Cutting a C₁₄H₁₄ hydrocarbon with one hexagon into fragments: lower bounds in the Hubbard model

The molecule is C₁₄H₁₄, with the SMILES C=CC(C=C)=CC(=C)c1ccccc1. Its 14 carbons, numbered in that order, have one π orbital each, and the 14 bonds are 1–2–3–4–5, 6–7–8, 9–10–11–12–13–14, 3–6, 7–9 and 9–14. The Hamiltonian is H = −t Σ hᵢⱼ + U Σ nᵢ↑nᵢ↓, where hᵢⱼ = Σσ (c†ᵢσ cⱼσ + h.c.) hops along a bond. Here t = 1 and U = 3, so energies are in units of t.

We bound E₀, the lowest energy of this finite lattice model with 14 π electrons, using interacting pieces of at most six atoms.

Bounds are rounded outwards (lower ones down, upper ones up), unless marked “about”. Gaps and percentages come from the printed numbers.

From above, the best determinant found, which breaks spin symmetry with |n↑ − n↓| up to 0.81, gives −8.244 and a matrix-product state of bond dimension 200 gives E₀ ≤ −9.817, with a hopping energy of −15.4. For a lower bound, put xᵢ = nᵢ − 1 and qᵢ = xᵢ²/2. Since Σxᵢ = 0, the on-site terms equal 3Σqᵢ. If H is cut into pieces, E₀ is at least the sum of their lowest eigenvalues, each taken over all electron numbers N and spins S (Anderson's bound).

Start with the stars (an atom and its neighbours). A piece that lies inside a larger one is dropped. Each term is shared equally among those of the 11 pieces that contain it. Like pieces share a row.

piece | how many | N, S | energy ≥
−h₁₂ − (1/2)h₂₃ + 3q₁ + (3/2)q₂ + (3/4)q₃ | 2 | 3, 1/2 | −1.3509
−(1/2)(h₂₃ + h₃₄ + h₃₆) + (3/2)(q₂ + q₄) + (3/4)q₃ + q₆ | 1 | 4, 1 | −1.1357
−(1/2)(h₃₆ + h₆₇) + (3/4)q₃ + q₆ + q₇ | 3 | 3, 1/2 | −0.9389
−(1/2)(h₆₇ + h₇₉) − h₇₈ + q₆ + q₇ + 3q₈ + (3/4)q₉ | 1 | 4, 1 | −1.6183
−(1/2)(h₇₉ + h₉,₁₀ + h₉,₁₄) + q₇ + q₁₀ + q₁₄ + (3/4)q₉ | 1 | 4, 1 | −1.2180
−(1/2)(h₁₀,₁₁ + h₁₁,₁₂) + q₁₀ + q₁₁ + q₁₂ | 3 | 3, 1/2 | −0.9101

So E₀ ≥ −2×1.3509 − 1.1357 − 3×0.9389 − 1.6183 − 1.2180 − 3×0.9101 = −12.2208. The pieces' ground states disagree: ⟨h₆₇⟩ is 0.79 in {6, 7, 8, 9} but 1.25 in {3, 6, 7} (the symmetry-averaged trial state has 0.81), and ⟨q₉⟩ is 0.063 in {6, 7, 8, 9} but 0.196 in {7, 9, 10, 14} (the trial state has 0.160). Moving a little of a term to the piece where it contributes the higher energy raises the sum.

The next table tunes the shares, then adds a free-electron piece that spans the whole graph (its minimum is −Σ|one-electron levels|), and then lets overlapping pieces trade terms Sᵢ·Sⱼ, xᵢxⱼ and longer hops that cancel in the sum. A linking piece is a bond that those rings miss, with its neighbours if that makes at most six.

pieces | how many | atoms in each | equal | tuned | free piece | trades | gap/hopping energy | seconds
bonds | 14 | 2 | −19.504 | −19.405 | −14.731 | −14.731 | 32% | 0.4
stars | 11 | 3–4 | −12.221 | −11.009 | −11.009 | −10.943 | 7.3% | 0.7
connected triples | 17 | 3 | −13.307 | −12.088 | −11.813 | −11.758 | 13% | 1.1
hexagons with linking pieces | 6 | 5–6 | −11.490 | −10.360 | −10.360 | −10.241 | 2.8% | 6.5
connected sets of four | 23 | 4 | −13.272 | −10.831 | −10.831 | −10.528 | 4.6% | 3.8
bonds with all their neighbours | 11 | 4–6 | −12.296 | −10.623 | −10.623 | −10.340 | 3.4% | 7.9

For the hexagons with linking pieces, the three steps remove 68%, 0% and 7% of the equal shares' gap. Without the free piece, the tuned bonds do worse than simply dropping U, which gives about −17.82.

Here is a whole certificate on the hexagons with linking pieces, with the shares from the column “tuned” rounded. One piece is left with no terms. Copies are images under the symmetries of H. A piece's slack is its mean in the symmetry-averaged trial state less its bound.

piece | copies | N, S | energy ≥ | slack
−h₁₂ − 0.8h₂₃ − 0.2h₃₄ − 0.3h₃₆ + 3(q₁ + q₂) + 1.4q₃ + 0.3q₆ | 2 | 5, 1/2 | −1.734 | 0.072
−0.4h₃₆ − 0.8h₆₇ − 0.6h₇₈ − 0.3h₇₉ + 0.2q₃ + 2.5q₆ + 1.7q₇ + 1.8q₈ − 0.1q₉ | 1 | 4, 0 or 6, 0 | −1.542 | 0.159
−0.2h₆₇ − 0.4h₇₈ − 0.7h₇₉ − 0.5(h₉,₁₀ + h₉,₁₄) − 0.1q₆ + 1.3q₇ + 1.2q₈ + 2.8q₉ + 0.1(q₁₀ + q₁₄) | 1 | 5, 1/2 or 7, 1/2 | −1.664 | 0.171
−0.5(h₉,₁₀ + h₉,₁₄) − (h₁₀,₁₁ + h₁₁,₁₂ + h₁₂,₁₃ + h₁₃,₁₄) + 0.3q₉ + 2.9(q₁₀ + q₁₄) + 3(q₁₁ + q₁₂ + q₁₃) | 1 | 6, 0 | −3.714 | 0.097

So E₀ ≥ −2×1.734 − 1.542 − 1.664 − 3.714 = −10.388. The slacks of all copies add up to 0.571, which is this certificate's gap, and 30% of that lies in the piece on {6, 7, 8, 9, 10, 14}. The best entry in the table of all the cuts gives −10.241 ≤ E₀ ≤ −9.817.